Li²⁺ in a spherical cavity with a Robin wall: local-energy bounds

In atomic units, H = −½∇² − 3/r acts in the 3D continuum region r < 0.5, with ∂ψ/∂r = −½ψ at r = 0.5. Bound E, the lowest level with ℓ = 1, from both sides. Levels are counted within that sector.

Bounds are rounded outwards (lower ones down, upper ones up). Gaps come from the printed numbers.

Put r = ½x and write the radial function as r f(x). On 0 < x < 1,
  Hf = [−2x f″ − 8f′ − 6f]/x.
The boundary condition is f′(1) = −(5/4)f(1). If f > 0 inside, E lies between the extremes of the local energy e = Hf/f (Barta). For e to stay finite, f needs f′(0) = −(3/4)f(0) (the cusp).

For f = a₀ + a₁x + a₂x² that means 3a₀ + 4a₁ = 0 and 5a₀ + 9a₁ + 13a₂ = 0, so f = 52 − 39x + 7x². Then e = (94 − 42x)/(52 − 39x + 7x²), which is least at x = 0 and greatest at x = 1, so 47/26 ≤ E ≤ 2.6.

Degree 4 allows:
  f = 632 − 474x + 67x² + 20x³ − 5x⁴,
  f′ = −474 + 134x + 60x² − 20x³,
  f″ = 134 + 120x − 60x²,
  x·Hf = 1504x − 1122x² + 160x³ + 30x⁴,
  e = (1504 − 1122x + 160x² + 30x³)/(632 − 474x + 67x² + 20x³ − 5x⁴).
Expand both polynomials in x^j(1 − x)^(4 − j):
j | numerator | denominator | ratio
0 | 1504 | 632 | 2.37975
1 | 4894 | 2054 | 2.38267
2 | 5818 | 2437 | 2.38736
3 | 3000 | 1260 | 2.38095
4 | 572 | 240 | 2.38333
The denominators are positive, so f has no other zero and e is a weighted mean of the ratios. Rows 0 and 2, rounded outwards, prove 2.37974 ≤ E ≤ 2.38737. Subdivision sharpens that to 2.37974 ≤ E ≤ 2.38389, with e least at x = 0.

Degree 7 does better:
  f = 84572 − 63429x + 8951x² + 2707x³ − 670x⁴ − 32x⁵ + 18x⁶ − x⁷,
  f′ = −63429 + 17902x + 8121x² − 2680x³ − 160x⁴ + 108x⁵ − 7x⁶,
  f″ = 17902 + 16242x − 8040x² − 640x³ + 540x⁴ − 42x⁵,
  x·Hf = 201554x − 151158x² + 21278x³ + 6580x⁴ − 1752x⁵ + 32x⁶ + 6x⁷,
  e = (201554 − 151158x + 21278x² + 6580x³ − 1752x⁴ + 32x⁵ + 6x⁶)/(84572 − 63429x + 8951x² + 2707x³ − 670x⁴ − 32x⁵ + 18x⁶ − x⁷).
Expand both polynomials in x^j(1 − x)^(7 − j):
j | numerator | denominator | ratio
0 | 201554 | 84572 | 2.3832238
1 | 1259720 | 528575 | 2.3832380
2 | 3346964 | 1404389 | 2.3832172
3 | 4899990 | 2056047 | 2.3832091
4 | 4268578 | 1791108 | 2.3832053
5 | 2212300 | 928287 | 2.3832069
6 | 631454 | 264957 | 2.3832320
7 | 76540 | 32116 | 2.3832358
Rows 4 and 1, rounded outwards, prove 2.3832052 ≤ E ≤ 2.3832380. Subdivision sharpens that to 2.3832117 ≤ E ≤ 2.3832358, with e least near x = 0.58.

The next level in the sector is Δ ≈ 56.3 higher. Polynomials fitted to flatten e about a numerical solution's energy, checked exactly, give:
degree | lower | upper | gap/Δ | seconds
4 | 2.3826 | 2.3843 | 3.0e-5 | 0.007
6 | 2.3832175 | 2.3832273 | 1.7e-7 | 0.01

At E ≈ 2.3832 the eigenfunction's series begins 1 − 0.75x + 0.106x² + 0.0320x³ − 0.00793x⁴ − 3.59e-4 x⁵, and f/84572 begins 1 − 0.75x + 0.106x² + 0.0320x³ − 0.00792x⁴ − 3.78e-4 x⁵. The printed f of degree 7 has ⟨r⟩ ≈ 0.3914, against 0.3914 for the eigenfunction (both uncertified). Its bounds are 4.3e-7 Δ apart, while its mean energy agrees with E to 1e-8 Δ.

Local-energy bounds on the lowest level at four values of ℓ:
ℓ | lower | upper
0 | −8.489 | −8.488
1 | 2.383 | 2.384
2 | 16.900 | 16.901
3 | 35.867 | 35.868
So E lies above the lowest level of ℓ = 0, and below every level of ℓ = 2 and 3.